Ground-state bootstrap of a Kerr oscillator with two- and three-photon driving

A bosonic mode a has, with no cut-off on the number of quanta,
  H = a†²a² − 3a†a − (a†² + a²) + (a†³ + a³).
Bound its lowest eigenvalue E₀ on both sides.

Bounds, including derived ones, are rounded outwards (lower ones down, upper ones up). Widths and growth factors come from the printed numbers, and keep two significant digits.

Means are taken in a ground state, averaged over complex conjugation, so they are real. The equation of motion is
  [a, H] = 2a†a² + 3a†² − 2a† − 3a
For y(m, n) = ⟨a†ᵐaⁿ⟩, stationarity is the recursion
  2(m − n) y(m + 1, n + 1) − 3n y(m + 2, n − 1) + 3m y(m − 1, n + 2) + 2n y(m + 1, n − 1) + (m − n)(m + n − 4) y(m, n) − 2m y(m − 1, n + 1) − 3n(n − 1) y(m + 1, n − 2) + 3m(m − 1) y(m − 2, n + 1) + n(n − 1) y(m, n − 2) − m(m − 1) y(m − 2, n) − n(n − 2)(n − 1) y(m, n − 3) + m(m − 2)(m − 1) y(m − 3, n) = 0
Some of its first cases, as ⟨[O, H]⟩ = 0, are
  O = a: 2⟨a†a²⟩ + 3⟨a²⟩ − 5⟨a⟩ = 0
  O = a²: 4⟨a†a³⟩ + 6⟨a†a²⟩ − 4⟨a²⟩ − 4⟨a†a⟩ + 6⟨a⟩ − 2 = 0
  O = a†a²: 2⟨a†²a³⟩ − 3⟨a⁴⟩ + 6⟨a†a³⟩ + 2⟨a³⟩ − 5⟨a†a²⟩ + 6⟨a²⟩ − 2⟨a⟩ = 0
  O = a³: 6⟨a†a⁴⟩ + 9⟨a†²a²⟩ − 3⟨a³⟩ − 6⟨a†a²⟩ + 18⟨a†a⟩ − 6⟨a⟩ + 6 = 0
No operator lowers the ground energy, so ⟨O†[H, O]⟩ ≥ 0:
  O = a: −2⟨a†²a²⟩ − 3⟨a³⟩ + 2⟨a²⟩ + 3⟨a†a⟩ ≥ 0
  O = a†: 2⟨a†²a²⟩ + 3⟨a³⟩ − 2⟨a²⟩ + ⟨a†a⟩ − 3 ≥ 0
  O = a†a: −9⟨a³⟩ + 4⟨a²⟩ ≥ 0
  O = a²: −4⟨a†³a³⟩ − 6⟨a†a⁴⟩ + 4⟨a†a³⟩ + 4⟨a†²a²⟩ − 6⟨a³⟩ + 2⟨a²⟩ ≥ 0
  O = a†²: 4⟨a†³a³⟩ + 6⟨a†a⁴⟩ − 4⟨a†a³⟩ + 20⟨a†²a²⟩ + 18⟨a³⟩ − 10⟨a²⟩ + 8⟨a†a⟩ − 8 ≥ 0

For a short certificate, H equals −23.76 + v†Gv, where the positive pivots of G's Gaussian elimination show that it is a sum of squares:
  v = (a², a†a, a†², a, a†, 1), G = [0.3358, 0.1875, 0, 0.1383, 0.6699, −1.252; 0.1875, 0.5919, −0.1875, −0.78, 0.808, −3.591; 0, −0.1875, 0.0723, 0.3301, −0.1663, 1.114; 0.1383, −0.78, 0.3301, 1.5739, −0.487, 4.592; 0.6699, 0.808, −0.1663, −0.487, 1.727, −5.0674; −1.252, −3.591, 1.114, 4.592, −5.0674, 21.8884], pivots ≈ 0.34, 0.49, 1.4×10⁻⁴, 0.0084, 5.4×10⁻⁴, 0.0039
So E₀ ≥ −23.76.

By themselves, squares O†O with O above degree 2 add nothing, since their leading terms can't cancel. They count in the rows that impose both ⟨O†O⟩ ≥ 0 and ⟨O†[H, O]⟩ ≥ 0. The table has the least and greatest ⟨H⟩ that the constraints allow, for all O up to a degree, from exactly checked semidefinite duals. The width between them is relative to 0.254, the best upper bound's gain over the best coherent state, whose energy is about −23.438.

constraints | free moments | lower | upper | width | seconds
squares only | 8 | −23.754 | none | — | 0.02
both, degree 2 | 8 | −23.750 | −2.853 | 82 | 0.03
both, degree 3 | 11 | −23.69231 | −5.128 | 73 | 0.07
both, degree 4 | 14 | −23.69219978 | −8.939 | 58 | 0.1
both, degree 5 | 17 | −23.692199345 | −22.360 | 5.2 | 0.2
both, degree 6 | 20 | −23.692199344 | −23.692189 | 4.1×10⁻⁵ | 0.6
both, degree 7 | 23 | −23.692199344 | −23.692199343 | 3.9×10⁻⁹ | 0.9

A trial state with 70 oscillator states gives E₀ ≤ −23.692199343. With constraints left out at degree 6, and a looser tolerance that alone can cost up to 3×10⁻⁹, each bound's distance from the opposite end of the best interval, [−23.692199344, −23.692199343], grows by the factor in brackets:

restriction | lower | upper
O above degree 2 only annihilates | −23.6945 (×2.3×10⁶) | −6.343 (×1.7×10⁶)
O above degree 2 has at most one creation operator | −23.6922007 (×1400) | −9.011 (×1.4×10⁶)
⟨O†[H, O]⟩ ≥ 0 only to degree 5, stationarity kept | −23.692199345 (×2.0) | −23.692108 (×8.8)
⟨O†O⟩ only to degree 5 | −23.692199346 (×3.0) | −23.6910 (×120)

With ⟨H⟩ at most the trial state's energy, the constraints bound other means, beside uncertified values.

mean of | certified at degree 6 | an optimum with squares only
a†a | [6.17904, 6.17905] | 6.18
a†²a² | [39.44416, 39.44417] | 39.38
a† + a | [−4.96743, −4.96742] | −4.94
a†² + a² | [12.51513, 12.51514] | 12.45

The best coherent state, rounded to a = −2.5, gives E₀ ≤ −23.437. The ratio ⟨a†²a²⟩/⟨a†a⟩² is in [1.0330, 1.0331], so the quanta are bunched. The variance of i(a† − a) is in [0.8429, 0.8430], below the vacuum's 1.